Quantum free energy of a triangle of quartic wells at T = 1

With ħ and Boltzmann's constant 1, H = (p_x² + p_y² + p_z²)/2 + V on the whole of space, and V = −xy − xz − yz + (1/4)x⁴ + (1/4)y⁴ + (1/4)z⁴. Bound F = −T ln Z, where Z = tr e^(−H/T).

Bounds are rounded outwards (lower ones down, upper ones up), and the gaps between them come from the printed numbers, unless stated otherwise.

Take a Gaussian state centred at 0 with covariances [5/6, 1/2, 1/2; 1/2, 5/6, 1/2; 1/2, 1/2, 5/6] in position and [5/4, −1/8, −1/8; −1/8, 5/4, −1/8; −1/8, −1/8, 5/4] in momentum. By Wick, ⟨x⁴⟩ = 25/12, ⟨y⁴⟩ = 25/12, ⟨z⁴⟩ = 25/12, ⟨xy⟩ = 1/2, ⟨xz⟩ = 1/2 and ⟨yz⟩ = 1/2, so ⟨H⟩ = 15/8 + 25/48 + 25/48 + 25/48 − 1/2 − 1/2 − 1/2 = 31/16. The covariances' product has eigenvalues (n + ½)² = 11/24, 11/24, 11/6, and those Bose occupations give the entropy S = Σ[(n + 1)ln(n + 1) − n ln n] ≈ 2.27597. Any state has ⟨H⟩ − TS ≥ F (Gibbs–Bogoliubov), so F ≤ −0.3384.

Oscillator states |n,m,l⟩ of frequencies 2, 2 and 2 about (1, 1, 1) have ⟨H⟩ = (3/32)n² + (3/32)m² + (3/32)l² + (59/32)n + (59/32)m + (59/32)l + 33/64, whose lowest values are 0.516, 2.453, 2.453, 2.453, 4.391, 4.391, 4.391. By Peierls's inequality their Boltzmann factors sum to at most Z, so all those with n, m, l ≤ 9 together give F ≤ 0.0623.

From below, V = (11/10)x² − xy − xz + (11/10)y² − yz + (11/10)z² − 363/100 + P with P = (1/4)(x² − 11/5)² + (1/4)(y² − 11/5)² + (1/4)(z² − 11/5)² ≥ 0. Dropping P lowers every level, and leaves a harmonic well with floor −363/100, Hessian [11/5, −1, −1; −1, 11/5, −1; −1, −1, 11/5] and ω² = 1/5, 16/5, 16/5. The floor plus Σ T ln(2 sinh(ω/2T)), about −3.6300 − 0.7964 + 0.7115 + 0.7115, gives F ≥ −3.0034.

Another split, picked for its gap in a larger basis, is V = (3/2)x² − xy − xz + (3/2)y² − yz + (3/2)z² − 27/4 + P with P = (1/4)(x² − 3)² + (1/4)(y² − 3)² + (1/4)(z² − 3)². Now keep P, and let Π project on the harmonic well's states of few quanta. The levels of ΠHΠ bound F from above. Replacing P by the smaller PΠ(ΠPΠ)⁻¹ΠP (Bazley–Fox) bounds it from below, and changes only finitely many harmonic levels, so the rest sum exactly. Gaps are relative to the estimated mean energy above V's minimum, Δ ≈ 4.37.
quanta | states | F ≥ | F ≤ | gap/Δ | time
1 | 4 | −3.569 | 0.356 | 90% | <0.01 s
2 | 10 | −2.748 | −0.195 | 58% | 0.01 s
3 | 20 | −2.023 | −0.544 | 34% | 0.01 s
4 | 35 | −1.500 | −0.737 | 17% | 0.03 s
6 | 84 | −1.066 | −0.863 | 4.6% | 0.07 s
8 | 165 | −0.956 | −0.904 | 1.2% | 0.3 s
11 | 364 | −0.9267 | −0.9199 | 0.16% | 1 s
14 | 680 | −0.92340 | −0.92248 | 0.021% | 3 s
With 364 states the first levels lie in [0.331, 0.333], [0.3749, 0.3755], [1.373, 1.379], [1.902, 1.907], [2.3299, 2.3303], [2.3299, 2.3303], [2.547, 2.549]. With the first split, 84 states would leave an unrounded gap of 16% of Δ. That split's harmonic bound beats the first row's lower bound.

These are the bounds on F over a range of temperatures, with each simple method's parameters chosen anew.
T | harmonic: F ≥ | 680 states | Gaussian: F ≤ | Peierls: F ≤
2 | −6.789 | [−4.095, −4.059] | −3.434 | −2.921
1 | −3.004 | [−0.924, −0.922] | −0.338 | 0.063
1/2 | −1.798 | [−0.054, −0.053] | 0.390 | 0.446
1/4 | −1.426 | [0.176, 0.177] | 0.419 | 0.465